Matching powers in a factorization for a quartic potential on the line

(a) A particle on the line has H = −d²/dx² + V with V = 9x⁴/4 + 9|x|³/2 + 9x²/4 − 11|x|/4 (ħ²/2m = 1). E₀ is its lowest energy. Choose the factorization so as to cancel as much of V as possible. Does it give E₀ exactly?
(b) A particle on the line has H = −d²/dx² + V with V = 9x⁴/4 + 9|x|³/2 + 9x²/4 − 23|x|/4 (ħ²/2m = 1). E₀ is its lowest energy among odd states. The rest is as in (a).

Bounds are rounded outwards (lower ones down, upper ones up). Gaps and percentages come from the rounded numbers as printed.

(a) The ground state has no node, so work among even states. By symmetry all formulas are written for x > 0.

For real W(x), integrating ‖ψ′ + Wψ‖² by parts gives H = A†A + U, with A = d/dx + W and U = V + W′ − W² (W(0) = 0 leaves no boundary term). As A†A ≥ 0, E₀ ≥ inf U, and a number lies under U if the difference can be written with no negative term. Take W = ax² + bx, and cancel the coefficients in U of
  x⁴: 9/4 − a² = 0, take a = 3/2
  x³: 9/2 − 2ab = 9/2 − 3b = 0, so b = 3/2

With W = 3x²/2 + 3x/2,
  W′ = 3x + 3/2 and W² = 9x⁴/4 + 9x³/2 + 9x²/4
  U = x/4 + 3/2
  U − 3/2 = x/4 ≥ 0
so E₀ ≥ 3/2 = 1.5, though not with equality, as U isn't constant.

It pays to cancel less. For W = 17x²/12 + 19x/12,
  W′ = 17x/6 + 19/12 and W² = 289x⁴/144 + 323x³/72 + 361x²/144
  U = 35x⁴/144 + x³/72 − 37x²/144 + x/12 + 19/12
  U − 63/40 = (x − 3/5)²(35x²/144 + 11x/36 + 1/45) + 1/3000 ≥ 0
so E₀ ≥ 63/40 = 1.575.

Upper bound. The mean energy of any trial state is at least E₀. The state ψ = e^(−a²x²/2) has ⟨xⁿ⁺²⟩/⟨xⁿ⟩ = (n + 1)/(2a²) and ⟨x⟩ = 1/(√π·a), and kinetic energy a²/2. So ⟨H⟩ = a²/2 + 27/(16a⁴) + 9/(2√π·a³) + 9/(8a²) − 11/(4√π·a), which has a minimum near a = 1.62, and a = 5/3 gives E₀ ≤ 25/18 + 2187/10000 + 243/(250√π) + 81/200 − 33/(20√π) < 1.631.

So 1.575 ≤ E₀ ≤ 1.631, a gap of 2.7% of the zero-point energy (2.07). Numerically (uncertified) E₀ ≈ 1.5900. On the same scale the lower bounds 1.500 and 1.575 miss it by 4.3% and 0.72%, and the upper by 2.0%.

(b) Writing ψ = xf(|x|) makes f a radial function in 3 dimensions, with ∇²f = f″ + 2f′/x and weight x². Below, x stands for |x|.

For real W(x), integrating ‖f′ + Wf‖² by parts gives H = A†A + U, with A = d/dx + W and U = V + div W − W², where div W = W′ + 2W/x (it is enough to treat f that vanish near x = 0). Take W = ax² + bx, and cancel the coefficients in U of
  x⁴: 9/4 − a² = 0, take a = 3/2
  x³: 9/2 − 2ab = 9/2 − 3b = 0, so b = 3/2

With W = 3x²/2 + 3x/2,
  div W = 6x + 9/2 and W² = 9x⁴/4 + 9x³/2 + 9x²/4
  U = x/4 + 9/2
  U − 9/2 = x/4 ≥ 0
so E₀ ≥ 9/2 = 4.5, though not with equality, as U isn't constant.

It pays to cancel less. For W = 29x²/20 + 31x/20,
  div W = 29x/5 + 93/20 and W² = 841x⁴/400 + 899x³/200 + 961x²/400
  U = 59x⁴/400 + x³/200 − 61x²/400 + x/20 + 93/20
  U − 139/30 = (x − 2/3)²(59x²/400 + 121x/600 + 3/80) + x²/75 + 7x/675 ≥ 0
so E₀ ≥ 139/30 > 4.633.

Upper bound. The state f = e^(−a²x²/2) has ⟨xⁿ⁺²⟩/⟨xⁿ⟩ = (n + 3)/(2a²) and ⟨x⟩ = 2/(√π·a), and kinetic energy 3a²/2. So ⟨H⟩ = 3a²/2 + 135/(16a⁴) + 18/(√π·a³) + 27/(8a²) − 23/(2√π·a), which has a minimum near a = 1.70, and a = 5/3 gives E₀ ≤ 25/6 + 2187/2000 + 486/(125√π) + 243/200 − 69/(10√π) < 4.776.

So 4.633 ≤ E₀ ≤ 4.776, a gap of 2.3% of the height above the bottom of the well (6.30). Numerically (uncertified) E₀ ≈ 4.6698. On the same scale the lower bounds 4.500 and 4.633 miss it by 2.7% and 0.58%, and the upper by 1.7%.